A particle in a wavy disc with the harmonic 6

A hard wall follows (1.5ρ cos t, ρ sin t), with ρ = 1 + 0.05 cos 6t. Bound the lowest eigenvalue λ of the continuum −∇² inside.

Bounds, including those on the sums u and v, are rounded outwards (lower ones down, upper ones up). Percentages come from the printed bounds.

The area is 1.501875π, so Faber–Krahn gives λ ≥ 3.850. In polar coordinates, these two sums solve −∇²ψ = k²ψ exactly, for k = 2.03 and 2.08:

u = J₀(2.03r) + 0.61 J₂(2.03r) cos 2θ − 0.88 J₄(2.03r) cos 4θ + 13 J₆(2.03r) cos 6θ
v = J₀(2.08r) + 0.59 J₂(2.08r) cos 2θ − 0.85 J₄(2.08r) cos 4θ + 11 J₆(2.08r) cos 6θ

Along the part of the wall that symmetry doesn't repeat, with each term rounded to three decimals and left out if that gives zero:

t | r, θ | u on the wall | v on the wall
0° | 1.575, 0.0° | −0.319 + 0.295 − 0.140 + 0.207 = 0.043 | −0.339 + 0.283 − 0.145 + 0.199 = −0.002
7.5° | 1.546, 5.0° | −0.303 + 0.292 − 0.125 + 0.163 = 0.027 | −0.324 + 0.281 − 0.129 + 0.156 = −0.016
15° | 1.472, 10.1° | −0.256 + 0.278 − 0.087 + 0.071 = 0.006 | −0.280 + 0.269 − 0.091 + 0.068 = −0.034
22.5° | 1.387, 15.4° | −0.191 + 0.251 − 0.045 − 0.005 = 0.010 | −0.219 + 0.244 − 0.047 − 0.005 = −0.027
30° | 1.322, 21.1° | −0.136 + 0.212 − 0.008 − 0.048 = 0.020 | −0.164 + 0.207 − 0.009 − 0.046 = −0.012
37.5° | 1.289, 27.1° | −0.105 + 0.165 + 0.024 − 0.068 = 0.016 | −0.134 + 0.162 + 0.025 − 0.065 = −0.012
45° | 1.275, 33.7° | −0.091 + 0.107 + 0.051 − 0.062 = 0.005 | −0.121 + 0.105 + 0.054 − 0.060 = −0.022
52.5° | 1.252, 41.0° | −0.069 + 0.039 + 0.066 − 0.025 = 0.011 | −0.099 + 0.038 + 0.069 − 0.024 = −0.016
60° | 1.203, 49.1° | −0.019 − 0.038 + 0.058 + 0.020 = 0.021 | −0.049 − 0.038 + 0.060 + 0.019 = −0.008
67.5° | 1.126, 58.1° | 0.063 − 0.111 + 0.029 + 0.033 = 0.014 | 0.033 − 0.110 + 0.031 + 0.032 = −0.014
75° | 1.041, 68.1° | 0.159 − 0.166 − 0.002 + 0.014 = 0.005 | 0.130 − 0.165 − 0.002 + 0.014 = −0.023
82.5° | 0.975, 78.8° | 0.236 − 0.196 − 0.020 − 0.006 = 0.014 | 0.208 − 0.196 − 0.022 − 0.006 = −0.016
90° | 0.950, 90.0° | 0.265 − 0.205 − 0.026 − 0.013 = 0.021 | 0.238 − 0.205 − 0.028 − 0.012 = −0.007

A fine grid with a bound on the second derivative proves u ≥ 0.0042 and v ≤ −0.0018 on the whole wall. As v(0) = 1, a nodal domain of v lies inside, so λ ≤ 2.08² = 4.3264. If u were negative somewhere inside, that nodal domain would have the level 2.03², and so by Faber–Krahn an area of at least 1.403π. For r ≤ 0.35, |Jₘ(x)| ≤ (x/2)ᵐ/m! gives u ≥ J₀(0.7105) − 0.040 > 0. The remaining area 1.379375π is too small. So u is positive, and by Barta λ ≥ 2.03² = 4.1209. Linear programs for the coefficients, which must leave a margin for the gaps in the grid, give:

highest order | lower | upper | gap/upper | time
0 | 2.33 | 6.41 | 64% | 0.3 s
2 | 3.77 | 4.60 | 18% | 0.4 s
4 | 3.80 | 4.55 | 16% | 0.5 s
8 | 4.15 | 4.27 | 2.8% | 0.4 s
14 | 4.198 | 4.227 | 0.69% | 0.7 s
22 | 4.207 | 4.218 | 0.26% | 0.9 s
34 | 4.2085 | 4.2165 | 0.19% | 1.7 s

The best lower bound, 4.2085, beats Faber–Krahn by 9.3%.